Magnetization steps of spins 1 on a pentagonal cupola

All 15 sites have spin s = 1. H = Σ J Sᵢ·Sⱼ over 25 bonds:
J = 1 on the path 1–2–…–10, the path 11–12–…–15, 1–10, 1–11, 2–11, 3–12, 4–12, 5–13, 6–13, 7–14, 8–14, 9–15, 10–15, 11–15
Bound the lowest energy E(S) of each total spin. With M the total Sᶻ, which M are provably the ground state's in H − hM?

Bounds on E(S) are rounded outwards (lower ones down, upper ones up), and the largest ε is rounded up. Gaps come from the printed bounds.

The polarized state has E(15) = 25×1 = 25. A magnon Σ uᵢS⁻ᵢ lowers this by ε if εuᵢ = Σⱼ J sⱼ(uᵢ − uⱼ). Here Σⱼ J sⱼ is 3 on {1…10} and 4 on {11…15}, which leads to ε(ε − 3)(ε − 5)(ε⁶ − 21ε⁵ + 174ε⁴ − 720ε³ + 1540ε² − 1560ε + 545)² = 0. The largest ε is just under 6.224 (2-fold). With each spin split into 2s spins 1/2, magnons are bosons whose hard cores and SᶻSᶻ repulsion (J > 0) only raise the energy, so E(15 − k) ≥ 25 − 6.224k, and ε is the saturation field.

For S = 13, split H − 7M into solvable pieces, whose minima add up to a lower bound. S(A) sums the spins on the sites A, and a ⊗ b → c gives the sizes of two spins and of their sum. M′ is a piece's own M:
  S₁·S₁₀ − 2M′ is least at 1 ⊗ 1 → 1: −1 − 2×1 = −3; likewise S₂·S₃, S₄·S₅, S₆·S₇ and S₈·S₉
  S₁₁·S₁₂ − 2M′ is least at 1 ⊗ 1 → 1: −1 − 2×1 = −3; likewise S₁₁·S₁₅, S₁₂·S₁₃, S₁₃·S₁₄ and S₁₄·S₁₅
  0.5 S(1,2,11)² − 3M′ is least at spin 2: 0.5×6 − 3×2 = −3; likewise S(3,4,12)², S(5,6,13)², S(7,8,14)² and S(9,10,15)²
The pieces' fields total 3 + 2 = 5 on 1…10; 3 + 2×2 = 7 on 11…15. The field missing on single spins costs at most 10×2×1 = 20. Subtract the squares' s(s+1) terms, 15. The sum is −5×3 − 5×3 − 5×3 − 20 − 15 = −80, so at M = S, E(S) ≥ −80 + 7S.

A moment bound minimizes ⟨H⟩ requiring only ⟨O†O⟩ ≥ 0 for spin polynomials O of a given degree, and that S² acts as S(S+1) in the moments used. From degree 2 it also uses two facts about a sector's lowest state: ⟨[H, Sᵢ·Sⱼ×Sₖ]⟩ = 0, and ⟨[O, [H, O]]⟩ ≥ 0 for O = Σ c Sᵢ·Sⱼ. At S = 13 the sizes are 14 (<0.1 s) and 609 (1 s) moments. Certified bounds on E(S), with the pieces retuned for each S:
S | multiplets | magnons ≥ | pieces ≥ | degree 1 ≥ | degree 2 ≥ | trial ≤
14 | 14 | 18.776 | 18.000 | 4.362 | 18.387 | 18.777
13 | 105 | 12.552 | 11.000 | −0.632 | 12.453 | 13.061
12 | 545 | 6.328 | 5.000 | −5.269 | 7.136 | 7.954
11 | 2170 | 0.104 | 0.000 | −9.549 | 2.339 | 3.376
10 | 6993 | −6.120 | −5.000 | −13.473 | −2.033 | −0.811
9 | 18,837 | −12.344 | −9.000 | −17.040 | −6.012 | −4.606
8 | 43,290 | −18.568 | −13.000 | −20.250 | −9.608 | −7.963
7 | 85,995 | −24.792 | −17.000 | −23.103 | −12.821 | −11.153
6 | 148,785 | −31.016 | −20.750 | −25.600 | −15.650 | −14.036
5 | 224,796 | −37.240 | −23.750 | −27.740 | −18.089 | −16.494
4 | 295,659 | −43.464 | −25.750 | −29.524 | −20.127 | −18.550
3 | 334,425 | −49.688 | −27.750 | −30.951 | −21.751 | −20.357
2 | 315,420 | −55.912 | −29.750 | −32.021 | −22.953 | −21.611
1 | 227,475 | −62.136 | −31.500 | −32.734 | −23.728 | −22.602
0 | 83,097 | −68.360 | −32.500 | −33.091 | −24.084 | −23.084

Relative to the spectrum's width, about 25 + 23.084 = 48.084, the worst gaps to the trial energies are 94% for magnons (at S = 0), 20% for pieces (at S = 0), 30% for degree 1 (at S = 14) and 3.5% for degree 2 (at S = 7).

M = S is lowest wherever its trial energy − hS is below the lower bound − hS′ of every other spin S′. That proves no step below saturation.